Electron capture from hydrogen (n = 1) into Fe²⁵⁺ (n = 13)

An electron in ℝ³ has H = −½Δ − 26/r_A − 1/r_B in atomic units, with A and B fixed R apart. In ξ = (r_A+r_B)/R and η = (r_B−r_A)/R, the level 13qσ of FeH²⁶⁺ has axial angular momentum m = 0, no node in ξ and 12 nodes in η, and 14rσ has one more in η (the names are those of the united atom). How close do their energies E come for 14 ≤ R ≤ 18?

Bounds are rounded outwards (lower ones down, upper ones up). Percentages and the tables' bounds on the gap come from the printed numbers.

A's n = 13 parabolic state with n₁ = 0, n₂ = 12 has E ≈ −2 − 1/R − 9/R² − 87/R³, and B's n = 1 state with n₂ = 0 has E ≈ −1/2 − 26/R. To order 1/R these uncertified curves meet at 25/(3/2) = 16.7, and with all their terms at 16.1. Their combinations have 12 + 0 = 12 or 13 nodes in η.

With E = −2p²/R², 2r_Ar_B(H−E) is the sum of X = −∂(ξ²−1)∂ + p²(ξ²−1) − 27Rξ on ξ > 1 and Y = −∂(1−η²)∂ + p²(1−η²) − 25Rη on |η| < 1. Both levels use X's lowest eigenvalue α, with Y's 13th or 14th β. Those never coincide, so 13qσ and 14rσ can't cross. As α + β grows with p and vanishes at a level, the level is above a trial energy exactly when α + β > 0 there. On Laguerre and Legendre series, X and Y are diagonal plus a sum of squares. Dropping the squares beyond a cut gives exact floors under α and β, and zeroing the coefficients beyond it gives ceilings.
At R = 16.2 and p = 16.7, 13qσ has α ≤ −419 and β ≤ 416, so α + β ≤ −3, and 14rσ has α ≥ −419.6 and β ≥ 420.3, so α + β ≥ 0.7. In Y, 278.9(1−η²) − 405.0η crests at η = −0.73 with the value 425.9, 10.3 above 13qσ's β ≈ 415.6, so the electron has to tunnel from B to A.

At 16.2, cuts at N Laguerre and L Legendre terms give:
N | L | 13qσ | 14rσ | apart by at least | time
3 | 21 | [−7.99, −1.95] | [−5.80, −1.69] | overlap | 20 ms
3 | 24 | [−4.02, −2.11] | [−3.27, −1.91] | overlap | 20 ms
3 | 27 | [−2.95, −2.14] | [−2.51, −2.05] | overlap | 30 ms
4 | 30 | [−2.194, −2.163] | [−2.118, −2.100] | 0.045 | 30 ms
4 | 33 | [−2.1709, −2.1696] | [−2.1073, −2.1056] | 0.0623 | 30 ms
5 | 36 | [−2.1699, −2.1698] | [−2.1059, −2.1058] | 0.0639 | 30 ms

From 14 to 18 the two trade places. The last column has each one's probability (uncertified) of being on B's side of the crest in Y's potential.
R | 13qσ | 14rσ | gap ≤ | on B
14 | [−2.39, −2.38] | [−2.17, −2.16] | 0.23 | 0.71, 0.19
15.5 | [−2.225, −2.224] | [−2.136, −2.135] | 0.090 | 0.57, 0.34
16.2 | [−2.16982, −2.16981] | [−2.10584, −2.10583] | 0.0640 | 0.25, 0.65
17 | [−2.140, −2.139] | [−2.047, −2.046] | 0.094 | 0.04, 0.85
18 | [−2.12, −2.11] | [−1.97, −1.96] | 0.16 | <0.01, 0.86

A table says nothing between its rows, but the product RE falls as R grows, by the virial theorem. So on a stretch [x, y] the gap is at least (y × 14rσ's floor at y − x × 13qσ's ceiling at x)/y. For instance,
on [17.1, 18], (17.1×2.13 − 18×1.97)/18 ≥ 0.0535;
on [16.64, 17.1], (16.64×2.149 − 17.1×2.039)/17.1 ≥ 0.0521;
on [16.35, 16.64], (16.35×2.161 − 16.64×2.076)/16.64 ≥ 0.0473;
on [16.11, 16.35], (16.11×2.175 − 16.35×2.097)/16.35 ≥ 0.0460;
on [15.85, 16.11], (15.85×2.193 − 16.11×2.111)/16.11 ≥ 0.0466;
on [14.62, 15.45], (14.62×2.314 − 15.45×2.138)/15.45 ≥ 0.0516;
on [14, 14.62], (14×2.38 − 14.62×2.16)/14.62 ≥ 0.119.
8 stretches prove a gap of at least 0.0400, 20 stretches (0.7 s) prove 0.0600, and 42 stretches (1.5 s) prove 0.0630. So the least gap is in [0.0630, 0.0640], which fixes it to 1.6%; its top end is 13% of hydrogen's n = 1 binding energy.

The slopes of the two series differ by 25/R² − 18/R³ − 261/R⁴ = 0.0872 at R = 16.2. With that, Landau–Zener theory (no bound) gives even odds of capture in one passage at the radial speed π(0.0640)²/(2 ln 2 × 0.0872) = 0.11.